A ground-state mean from energy bounds: the Ising model in a tilted field on an infinite chain

Each site has a spin ½ with Pauli matrices X, Y, Z, and a string is a product of these. H is the sum of h over all shifts of the site numbers. Its ground-state energy is e₀ for each copy of h. Enclose ⟨O⟩ in any ground state that those shifts leave unchanged, for
  (a) h = −Z₁Z₂ − 5X₁ − Z₁
    O = X₁
  (b) h = −2Z₁Z₂ − 2X₁ − Z₁
    O = Z₁Z₂
  (c) h = −2Z₁Z₂ − X₁ − Z₁
    O = Z₁

Bounds are rounded outwards (lower ones down, upper ones up). Percentages come from the rounded numbers as printed.

(a) For an upper bound, take the state (unnormalized, with Z = 1 on ↑), repeated every two sites:
  7|↑↑⟩ + 5|↑↓⟩ + 5|↓↑⟩ + 4|↓↓⟩ on sites 1 and 2, with ⟨X₁⟩ = ⟨X₂⟩ = 22/23, ⟨Z₁⟩ = ⟨Z₂⟩ = 33/115, ⟨Z₁Z₂⟩ = 3/23
A term's mean is the product of its parts' means in the blocks. The terms of h and of its shift by 1 give e₀ ≤ [−3/23 − 5·(22/23) − 33/115 − (33/115)·(33/115) − 5·(22/23) − 33/115]/2 ≤ −5.1759.

From here on, consider only states that H's shifts leave unchanged, so that a string and its shifts have the same mean. If K = h + λO has ⟨K⟩ ≥ L in every such state, then in a ground state λ⟨O⟩ is at least L minus the trial energy.

For λ = 2, K = −Z₁Z₂ − 3X₁ − Z₁. On any set of mutually anticommuting strings P, Σ⟨P⟩² ≤ 1, because the operator Σ⟨P⟩P has the mean Σ⟨P⟩² and squares to that same number. These inequalities can be added with weights. The weighted sets
  1 × {X₁, Z₁}
  1 × {Z₁Z₂, X₁}
add up to ⟨Z₁Z₂⟩² + 2⟨X₁⟩² + ⟨Z₁⟩² ≤ 2. By Cauchy–Schwarz, with each squared coupling divided by its coefficient in that sum,
  ⟨K⟩² ≤ 2·(1 + 9/2 + 1) = 13,
so ⟨O⟩ ≥ (−√13 + 5.1759)/2 ≥ 0.785.

From above we keep the trivial ⟨O⟩ ≤ 1.

Hence 0.785 ≤ ⟨O⟩ ≤ 1.000, which is 11% of [−1, 1]. Numerically (uncertified, on a ring of 12 sites) ⟨O⟩ ≈ 0.948.

(b) For an upper bound, take these blocks side by side, repeated every two sites:
  5|↑⟩ + |↓⟩ on site 1, with ⟨X₁⟩ = 5/13, ⟨Z₁⟩ = 12/13
  5|↑⟩ + |↓⟩ on site 2, with ⟨X₂⟩ = 5/13, ⟨Z₂⟩ = 12/13
The terms of h and of its shift by 1 give e₀ ≤ [−2·(12/13)·(12/13) − 2·(5/13) − 12/13 − 2·(12/13)·(12/13) − 2·(5/13) − 12/13]/2 = −574/169 ≤ −3.3964.

For λ = 3/2, K = −(1/2)Z₁Z₂ − 2X₁ − Z₁. The weighted sets
  2 × {X₁, Z₁}
  1 × {Z₁Z₂, X₁}
add up to ⟨Z₁Z₂⟩² + 3⟨X₁⟩² + 2⟨Z₁⟩² ≤ 3. By Cauchy–Schwarz,
  ⟨K⟩² ≤ 3·((1/4)/1 + 4/3 + 1/2) = 25/4,
so ⟨O⟩ ≥ (−√(25/4) + 3.3964)/(3/2) ≥ 0.597.

For λ = −4, K = −6Z₁Z₂ − 2X₁ − Z₁. The weighted sets
  1 × {X₁, Z₁}
  6 × {Z₁Z₂, X₁}
add up to 6⟨Z₁Z₂⟩² + 7⟨X₁⟩² + ⟨Z₁⟩² ≤ 7. By Cauchy–Schwarz,
  ⟨K⟩² ≤ 7·(36/6 + 4/7 + 1) = 53,
so ⟨O⟩ ≤ (√53 − 3.3964)/4 ≤ 0.971.

Hence 0.597 ≤ ⟨O⟩ ≤ 0.971, which is 19% of [−1, 1]. Numerically ⟨O⟩ ≈ 0.839.

(c) For an upper bound, start from the state with Z₁ = Z₂ = 1, repeated every two sites. With c = cos θ and s = sin θ, U = exp(iθG/2) has U†PU = cP + i·sPG if P anticommutes with G. Apply U, with all its repeats, in turn for
  G = Y₁, c₁ = 40/41, s₁ = −9/41
  G = Y₂, c₂ = 40/41, s₂ = −9/41
Only products of the fixed strings have nonzero means in the starting state, so ⟨Z₁Z₂⟩ = ⟨Z₂Z₃⟩ = c₁c₂ = 1600/1681, ⟨X₁⟩ = −s₁ = 9/41, ⟨Z₁⟩ = c₁ = 40/41, ⟨X₂⟩ = −s₂ = 9/41, ⟨Z₂⟩ = c₂ = 40/41. The terms of h and of its shift by 1 give e₀ ≤ [−2·(1600/1681) − 9/41 − 40/41 − 2·(1600/1681) − 9/41 − 40/41]/2 = −5209/1681 ≤ −3.0987.

For λ = 1, K = −2Z₁Z₂ − X₁. The weighted sets
  1 × {Z₁Z₂, X₁}
add up to ⟨Z₁Z₂⟩² + ⟨X₁⟩² ≤ 1. By Cauchy–Schwarz,
  ⟨K⟩² ≤ 1·(4 + 1) = 5,
so ⟨O⟩ ≥ (−√5 + 3.0987) ≥ 0.862.

For λ = −4, K = −2Z₁Z₂ − X₁ − 5Z₁. The weighted sets
  5 × {X₁, Z₁}
  2 × {Z₁Z₂, X₁}
add up to 2⟨Z₁Z₂⟩² + 7⟨X₁⟩² + 5⟨Z₁⟩² ≤ 7. By Cauchy–Schwarz,
  ⟨K⟩² ≤ 7·(4/2 + 1/7 + 25/5) = 50,
so ⟨O⟩ ≤ (√50 − 3.0987)/4 ≤ 0.994.

Hence 0.862 ≤ ⟨O⟩ ≤ 0.994, which is 6.6% of [−1, 1]. Numerically ⟨O⟩ ≈ 0.979.